Excited levels of the Cornell potential for charmonium, bounded by tangent power laws

In the continuum in three dimensions, H = −0.625∇² + V(r), in GeV and GeV⁻¹, for two quarks of mass 1.6, with V(r) = −0.6/r + 0.2r. A level (n,ℓ) has n radial nodes and angular momentum ℓ. Bound (0,5), (1,4), (2,2), (2,3), (1,5), (0,8), (2,8), (0,12) and (8,1), with errors relative to each level's kinetic energy.

Bounds are rounded outwards (lower ones down, upper ones up). Errors and gaps come from the printed numbers.

Here V′ = 0.6/r² + 0.2 is positive, and V″ = −1.2/r³. If V is a convex function of h(r), each tangent c + a h lies below V and bounds every level from below, by min–max. Concavity gives upper bounds. Any contact radius t is valid. The tables round the best t, and give the tangent's a and c, the level in the potential a h, and the bound that results. Errors are measured from the middle of the node count's intervals, in the last table.

For h = −1/r, rV″ + 2V′ = 0.4 is positive, so V is convex in h. Then a = 0.6 + 0.2t² and c = 0.4t. The Coulomb levels give E ≥ c − 0.4a²/N², with N = n + ℓ + 1. This is best where t³V′ = 0.6t + 0.2t³ equals 1.25N².
level | N | t | a | c | level of a h | lower | error
(0,5) | 6 | 5.9 | 7.562 | 2.3600 | −0.6354 | 1.724 | 11%
(1,4) | 6 | 5.9 | 7.562 | 2.3600 | −0.6354 | 1.724 | 31%
(2,2) | 5 | 5.2 | 6.008 | 2.0800 | −0.5775 | 1.502 | 54%
(2,3) | 6 | 5.9 | 7.562 | 2.3600 | −0.6354 | 1.724 | 47%
(1,5) | 7 | 6.6 | 9.312 | 2.6400 | −0.7079 | 1.932 | 27%
(0,8) | 9 | 7.8 | 12.768 | 3.12000 | −0.80505 | 2.314 | 7.7%
(2,8) | 11 | 9 | 16.80 | 3.600 | −0.933 | 2.66 | 30%
(0,12) | 13 | 10.1 | 21.002 | 4.0400 | −1.0440 | 2.996 | 5.4%
(8,1) | 10 | 8.4 | 14.71 | 3.360 | −0.866 | 2.49 | 84%

For h = r², rV″ − V′ = −1.8/r² − 0.2 is negative, so V is concave in h. Then a = 0.3/t³ + 0.1/t and c = 0.1t − 0.9/t. The oscillator gives E ≤ c + M√(0.625a), with M = 4n + 2ℓ + 3. This is best where t³V′ = 0.6t + 0.2t³ equals 0.3125M².
level | M | t | a | c | level of a h | upper | error
(0,5) | 13 | 6.3 | 0.017073 | 0.48714 | 1.34288 | 1.831 | 5.0%
(1,4) | 15 | 6.9 | 0.015406 | 0.5596 | 1.4719 | 2.032 | 12%
(2,2) | 15 | 6.9 | 0.015406 | 0.5596 | 1.4719 | 2.032 | 21%
(2,3) | 17 | 7.5 | 0.014044 | 0.6300 | 1.5927 | 2.223 | 18%
(1,5) | 17 | 7.5 | 0.014044 | 0.6300 | 1.5927 | 2.223 | 11%
(0,8) | 19 | 8.1 | 0.012910 | 0.6989 | 1.7067 | 2.406 | 3.2%
(2,8) | 27 | 10.3 | 0.009983 | 0.943 | 2.133 | 3.08 | 11%
(0,12) | 27 | 10.3 | 0.0099833 | 0.9426 | 2.1328 | 3.076 | 2.2%
(8,1) | 37 | 12.8 | 0.007956 | 1.210 | 2.609 | 3.82 | 23%

For h = r, V″ = −1.2/r³ is negative, so V is concave in h. Then a = 0.6/t² + 0.2 and c = −1.2/t. By scaling, E ≤ c + 0.625ε(1.6a)^(2/3), where ε is a node-count bound for −∇² + r.
level | ε | t | a | c | level of a h | upper | error
(0,5) | 6.4931 | 6.2 | 0.2156087 | −0.19355 | 1.99613 | 1.8026 | 0.72%
(1,4) | 6.9993 | 6.7 | 0.21337 | −0.1791 | 2.1368 | 1.958 | 2.0%
(2,2) | 6.8689 | 6.5 | 0.21420 | −0.1846 | 2.1025 | 1.918 | 4.5%
(2,3) | 7.5047 | 7.2 | 0.211574 | −0.1667 | 2.2783 | 2.112 | 3.1%
(1,5) | 7.637 | 7.3 | 0.21126 | −0.1644 | 2.3161 | 2.152 | 1.4%
(0,8) | 8.3982 | 8.1 | 0.209145 | −0.14815 | 2.52995 | 2.3818 | 0.29%
(2,8) | 10.383 | 10 | 0.206000 | −0.12000 | 3.09643 | 2.9765 | 0.85%
(0,12) | 10.645 | 10.3 | 0.2056556 | −0.11650 | 3.17102 | 3.0546 | 0.14%
(8,1) | 12.4 | 12 | 0.20417 | −0.1000 | 3.6760 | 3.576 | 3.3%

A validated node count gives the true levels. They are shown with the gap between the best bounds above, the uncertified kinetic energy and mean radius, and the local power 1 + rV″/V′ there:
level | E between | envelope gap | ⟨T⟩ | ⟨r⟩ | power
(0,5) | 1.79777 and 1.79778 | 12% | 0.667 | 6.16 | 0.85
(1,4) | 1.9436 and 1.9437 | 33% | 0.718 | 6.65 | 0.87
(2,2) | 1.8857 and 1.8858 | 58% | 0.712 | 6.49 | 0.87
(2,3) | 2.0882 and 2.0883 | 51% | 0.768 | 7.14 | 0.89
(1,5) | 2.1408 and 2.1409 | 28% | 0.776 | 7.29 | 0.89
(0,8) | 2.37936 and 2.37937 | 8.0% | 0.844 | 8.06 | 0.91
(2,8) | 2.96777 and 2.96778 | 31% | 1.03 | 10.0 | 0.94
(0,12) | 3.05306 and 3.05307 | 5.5% | 1.06 | 10.3 | 0.94
(8,1) | 3.5348 and 3.5349 | 88% | 1.24 | 11.9 | 0.96

Of the eight steps between these levels in order of energy, the envelopes prove (1,5) < (0,8), (0,8) < (2,8) and (2,8) < (0,12). Convexity in −1/r itself (Baumgartner–Grosse–Martin) puts (1,4) above (0,5) and (2,3) above (1,4), in fact by 0.15 and 0.14. Concavity in r² puts (2,2) below (1,4) and (2,3) below (1,5), in fact by 0.058 and 0.053.